One biased qubit and one mode with transverse coupling

With Pauli matrices X, Y, Z and an untruncated oscillator a, in units of a's quantum,
H = 0.5(X + Z) + a†a + X(a + a†).
Bound the ground energy E from below, by sums of squares and by constraints on the ground state's moments.

Bounds are rounded outwards (lower ones down, upper ones up). Gaps and percentages come from the printed numbers, unless stated otherwise.

H is real. A Ritz state with up to 12 quanta gives E ≤ −1.56110634, which is S ≈ 0.854 below the uncoupled level at −0.707. Dropping the square A†A with A = X + a leaves −1 + 0.5(X + Z), so E ≥ −1.7072, a gap of 0.17 S.

Any other squares A†A may be dropped too, if what remains acts on the qubit alone. Letting A combine a, a† and qubit operators of the same symmetry gives −1.5788, closing 88% of that gap. Further terms in A, the best pair first, with the runners-up in brackets:
Xa and Xa†: −1.5625, 99% closed (in their place, the pair with Za would reach about −1.5717 and that with iYa −1.5788).
iYa and iYa†: −1.56150, 99.7% closed (in their place, the pair with Za would reach about −1.56150).

Pruned and rounded, such a certificate is H = R + Σ Qᵢⱼvᵢ†vⱼ, with Q positive semidefinite and given by its lower triangle:
v = (X, iY, Z, a, a†),
Q = [1.025; −0.25, 0.303; −0.075, 0.25, 0.228; 0.952, −0.084, 0.073, 0.976; 0.048, −0.084, −0.073, 0, 0.024].
Expanding reproduces H's terms with oscillators, here up to adjoints:
Xa: 0.952 + 0.048 = 1
a†a: 0.976 + 0.024 = 1
iYa: 0.084 − 0.084 = 0
Za: 0.073 − 0.073 = 0
What remains is R = −1.58, so E ≥ −1.58. This short version closes 87% of the first gap.

Allowing every A that is linear in the oscillator is the same as minimizing ⟨H⟩ over moments of degree 2 with all ⟨A†A⟩ ≥ 0, and gives −1.56150. An eigenstate also has ⟨[H, O]⟩ = 0, which that optimum violates. Of the most violated cases, these four gain most, with shares from unrounded bounds:
[H, Za] = −iY − iYa − Za − 2i(Ya² + Ya†a) has the mean 0.031. Imposed alone, it closes 24% of what is left.
[H, Xa²] = −2a − 2Xa² + iYa² has the mean −0.016. Imposed alone, it closes 6.8% of what is left.
[H, iYa] = −Z + Xa − Za − iYa − 2(Za² + Za†a) has the mean 0.031. Imposed alone, it closes 6.7% of what is left.
[H, Xa] = −1 − Xa + iYa has the mean 0.0015. Imposed alone, it closes under 1% of what is left.
A ground state has ⟨O†[H, O]⟩ ≥ 0 as well, since O cannot lower its energy. One case limits the fourth moment:
O = a²: ⟨2Xa†²a + 2a†²a²⟩ ≤ 0.

In the table O runs over the products whose commutator fits the degree, and ⟨Oᵢ†[H, Oⱼ]⟩ is a positive matrix.
constraints | moments | lower bound | gap/S | time
degree 2: squares | 13 | −1.56150 | 4.6e-4 | 10 ms
and [H, O] | 13 | −1.56126 | 1.8e-4 | 10 ms
and O†[H, O] | 13 | −1.56126 | 1.8e-4 | 20 ms
degree 4: squares alone | 32 | −1.56150 | 4.6e-4 | 30 ms
and O†[H, O] for O = a² | 32 | −1.561193 | 1.0e-4 | 20 ms
and [H, O] | 32 | −1.561148 | 4.9e-5 | 30 ms
and O†[H, O] | 32 | −1.56110636 | 2.3e-8 | 60 ms
Squares of degree 4 alone gain nothing, as their quartic terms cannot cancel. The solver's residuals are bounded with the ground state's ‖aᵏψ‖ ≤ 1, which follows from taking those powers for O. Maximizing ⟨H⟩ under the last row's constraints gives E ≤ −1.5611058 with no trial state.

With ⟨H⟩ held below the Ritz bound, the sixth row encloses these moments of the equal mixture of ground states:
moment | first row's optimum (uncertified) | proved
⟨X⟩ | −0.956 | [−0.9599, −0.9595]
⟨Z⟩ | −0.245 | [−0.2435, −0.2432]
⟨Xa⟩ | −0.944 | [−0.9447, −0.9444]
⟨a²⟩ | 0.944 | [0.9444, 0.9447]
⟨a†a⟩ | 0.927 | [0.9293, 0.9298]